A spin-4 Bose gas with collision energies 6, 0, 2, 5, 5: bounds for all particle numbers

N bosons of spin f = 4 share one spatial mode, so each has 9 states. With n_F the number of pairs of total spin F = 0, 2, 4, 6, 8,
H = 6 n₀ + 2 n₄ + 5 n₆ + 5 n₈.
Bound the ground-state energy E_N for every N, and the energy per pair e = lim 2E_N/N².

Bounds are rounded outwards (lower ones down, upper ones up), and the certificate's constant and x_F terms down. Gaps and percentages come from the printed numbers, and pair fractions are rounded to sum to 1.

The energy per pair is linear in the fractions x_F of pairs with each F, and any condensate bounds it from above. In one Zeeman state the x_F are squared Clebsch–Gordan coefficients, and the energies are about 5 for |4⟩, 5 for |3⟩, 4.056 for |2⟩, 3.378 for |1⟩ and 3.904 for |0⟩. The lowest has x = (0, 50/231, 180/1001, 7/33, 56/143). Among all superpositions of two Zeeman states, the following have the two lowest interior minima. The state √p |4⟩ + √(1 − p) |−3⟩ has 5 p² + 5 (1 − p)² + (110/39) p(1 − p), which is 125/39 ≤ 3.206 at p = 1/2. The state √p |2⟩ + √(1 − p) |−1⟩ has at most (580/143) p² + 3.3783 (1 − p)² + (6095/1001) p(1 − p), which is at most 3.296 at p = 0.248. A search over all 9 amplitudes finds nothing below the best of these, so e ≤ 3.206, with x ≈ (0, 0.212, 0.245, 0.159, 0.384).

For k = 1, …, 8, the rank-k multipole's square, N + 2 Σ R_k(F) n_F with the 6j symbol R_k(F) = 9{4 4 F; 4 4 k}, isn't negative. So G_k = Σ R_k(F) x_F ≥ −1/(N − 1), which tends to 0. Minimizing over the x_F under such conditions bounds e from below. Start from e ≥ 0 at x₂ = 1, and each time impose the violated one that gains most. Bounds come from the unrounded minima.
1. G₁ = (−20 x₀ − 17 x₂ − 10 x₄ + x₆ + 16 x₈)/20 is −0.85 there. Imposing G₁ ≥ 0 gives e ≥ 2.575, at x₂ = 16/33 and x₈ = 17/33. In its place, G₆ (which was −0.51) would give 1.175, G₄ (which was −0.15) would give 0.779 and G₃ (which was −0.22) would give 0.627.
2. G₆ = (2860 x₀ − 1469 x₂ + 1030 x₄ + 601 x₆ + 16 x₈)/2860 is −16/65 there. Imposing G₆ ≥ 0 gives e ≥ 2.878, at x₂ ≈ 0.231, x₄ ≈ 0.322 and x₈ ≈ 0.447. In its place, G₄ (which was −0.022) would give 2.696.
3. G₄ = (2002 x₀ − 299 x₂ − 467 x₄ + 721 x₆ + 196 x₈)/2002 is −0.066 there. Imposing G₄ ≥ 0 gives e ≥ 3.084, at x₀ ≈ 0.045, x₂ ≈ 0.255, x₄ ≈ 0.229 and x₈ ≈ 0.471.
All 8 now hold. As Σ x_F = 1,
6 x₀ + 2 x₄ + 5 x₆ + 5 x₈ ≥ 3.0844 + 1.999 G₁ + 1.788 G₆ + 3.126 G₄ + 0.3141 x₆,
so for every N, 3.0844 N(N − 1) − 6.913 N ≤ 2E_N ≤ (125/39) N(N − 1). This certificate is rounded.

Unrounded, the best condensate has G₁ ≈ 0.013, G₂ ≈ 0.20, G₃ ≈ 0.14, G₄ ≈ 0.0061, G₅ ≈ 0.098, G₆ ≈ 0.015, G₇ ≈ 0.16, G₈ ≈ 0.13. With its energy rounded up to 3.206, the excess of 0.1216 over 3.0844 comes from the certificate's terms (multiplier times value in the unrounded state), led by 0.3141·0.159 for x₆ (41%), 1.788·0.0148 for G₆ (22%), 1.999·0.0125 for G₁ (21%) and 3.126·0.00612 for G₄ (16%).

Any q of the bosons have at least the q-particle ground energy, so that energy per pair also bounds e. It can be taken for the plain H, or after subtracting the best multiples of the G_k.
q | levels | e ≥, plain | e ≥, with G_k | gap | time
2 | 5 | 0.000 | 3.084 | 18% | <1 ms
3 | 13 | 1.954 | 3.084 | 18% | 0.1 s
4 | 33 | 2.160 | 3.088 | 18% | 0.3 s
6 | 151 | 2.604 | 3.091 | 17% | 0.6 s
8 | 526 | 2.788 | 3.093 | 17% | 2 s
Gaps are shares of 58/15 − 3.206, the gain over the mean pair energy. So 3.093 ≤ e ≤ 3.206, with the lower bound from the row q = 8, whose own certificate isn't printed. With the energy capped at that upper bound, the linear program proves that the optimal condensate has x₀ ≤ 0.073 and a spin per boson, √(20 G₁), of at most 1.11.

At finite N, the bounds on E_N are:
N | ≥ (same certificate) | ≥ (linear program at this N) | ≤ (diagonalization) | ≤ (condensate)
6 | 25.5 | 31.5 | 39.1 | 48.1
8 | 58.7 | 65.1 | 78.1 | 89.8
9 | 79.9 | 86.1 | 103.0 | 115.4
12 | 162.0 | 166.7 | 194.3 | 211.6
16 | 314.8 | 314.8 | 361.8 | 384.7